Quenched free energy of a disordered hard-core gas on a ladder

No two neighbouring sites of an infinite two-leg ladder may both be occupied. A step adds a rung, with weight u for a particle on the first leg, v for one on the second, or w if it is empty. Steps are independently of type A with (u, w) = (3, 1) or B with (u, w) = (1, 3), equally likely, and v = 1 throughout. Bound γ = lim ⟨ln Z⟩/N = −βf per step.

Bounds are rounded outwards (lower ones down, upper ones up), as are the least and greatest ratios below. Gaps come from the printed numbers.

The state is the last rung, 00, 10 or 01. From the old state (row) to the new (column), the transfer matrices are A = [1 3 1; 1 0 1; 1 3 0] and B = [3 1 1; 3 0 1; 3 1 0].

By Jensen, averaging Z itself bounds γ from above: (1/2)A + (1/2)B = [2 2 1; 2 0 1; 2 2 0] has the characteristic polynomial λ³ − 2λ² − 8λ − 4 and top eigenvalue 4.1563, so γ ≤ 1.4247. Multiplying each type's matrix by some c > 0 only adds ⟨ln c⟩ to γ, but can improve this annealed bound (Morita). Annealing shifts the types' frequencies to 0.424 and 0.576, and c = (7, 5) counters that. It gives [11 13 6; 11 0 6; 11 13 0], with eigenvalue 24.2774, and subtracting (1/2) ln 7 + (1/2) ln 5 leaves γ ≤ 1.4119. Such weights on runs of 2, 3 and 4 steps give 1.41075, 1.410646 and 1.4106313. From below, ln Z is convex in the entries' logarithms, so each entry may be replaced by its geometric mean: [1.73205 1.73205 1; 1.73205 0 1; 1.73205 1.73205 0] has eigenvalue 3.6989, and γ ≥ 1.3080.

End the product of matrices with the column e = (4, 2, 3), which doesn't change γ. A step M after the k steps W multiplies Z by a weighted mean of the ratios of WMe's components to We's, whatever came earlier. So the mean logarithms of the least and greatest ratio bound γ.
k = 0: Ae = (13, 7, 10): 13/4 to 7/2; Be = (17, 15, 14): 17/4 to 15/2. So (1/2) ln(13/4) + (1/2) ln(17/4) ≤ γ ≤ (1/2) ln(7/2) + (1/2) ln(15/2), or 1.312 ≤ γ ≤ 1.634.
k = 1: AAe = (44, 23, 34): 23/7 to 17/5; ABe = (76, 31, 62): 31/7 to 31/5; BAe = (56, 49, 46): 49/15 to 56/17; BBe = (80, 65, 66): 13/3 to 33/7. So (1/4) ln(23/7) + (1/4) ln(31/7) + (1/4) ln(49/15) + (1/4) ln(13/3) ≤ γ ≤ (1/4) ln(17/5) + (1/4) ln(31/5) + (1/4) ln(56/17) + (1/4) ln(33/7), or 1.331 ≤ γ ≤ 1.448.
k = 2: AAAe = (147, 78, 113): 113/34 to 78/23; AABe = (231, 138, 169): 169/34 to 6; ABAe = (249, 102, 203): 203/62 to 102/31; ABBe = (341, 146, 275): 275/62 to 146/31; BAAe = (189, 166, 155): 155/46 to 166/49; BABe = (321, 290, 259): 259/46 to 290/49; BBAe = (263, 214, 217): 263/80 to 214/65; BBBe = (371, 306, 305): 305/66 to 306/65. So 1.393 ≤ γ ≤ 1.437.
k = 3: AAAAe = (494, 260, 381): 10/3 to 381/113; AAABe = (814, 400, 645): 200/39 to 645/113; AABAe = (758, 452, 555): 226/69 to 555/169; AABBe = (1054, 616, 779): 308/69 to 779/169; ABAAe = (842, 344, 687): 172/51 to 687/203; ABABe = (1450, 580, 1191): 290/51 to 5.867; ABBAe = (1122, 480, 905): 240/73 to 181/55; ABBBe = (1594, 676, 1289): 338/73 to 4.688; BAAAe = (632, 554, 519): 277/83 to 519/155; BAABe = (1000, 862, 831): 431/83 to 831/155; BABAe = (1052, 950, 849): 95/29 to 849/259; BABBe = (1444, 1298, 1169): 649/145 to 167/37; BBAAe = (888, 722, 733): 361/107 to 733/217; BBABe = (1512, 1222, 1253): 611/107 to 179/31; BBBAe = (1220, 1006, 1003): 503/153 to 3.289; BBBBe = (1724, 1418, 1419): 709/153 to 4.653. The unrounded ratios give 1.401 ≤ γ ≤ 1.418.

Gaps are relative to the plain annealed bound's excess over the last row's midpoint, 0.0141.
k | sequences | γ ≥ | γ ≤ | gap | time
3 | 16 | 1.401 | 1.418 | 121% | <0.01 s
4 | 32 | 1.4080 | 1.4141 | 43% | <0.01 s
5 | 64 | 1.4093 | 1.4116 | 16% | <0.01 s
6 | 128 | 1.41026 | 1.41110 | 6.0% | <0.01 s
7 | 256 | 1.41045 | 1.41077 | 2.3% | <0.01 s
8 | 512 | 1.41057 | 1.41070 | 0.92% | <0.01 s
10 | 2,048 | 1.410621 | 1.410638 | 0.12% | 0.02 s
12 | 8,192 | 1.4106276 | 1.4106298 | 0.016% | 0.05 s
14 | 32,768 | 1.41062842 | 1.41062872 | 0.0021% | 0.2 s

The periodic chain AB = [15 2 4; 6 2 1; 12 1 4] grows at 1.4745 per step, above γ. Long pure stretches, with eigenvalues 3.3539 and 2 + √7, give 1.3730, below γ.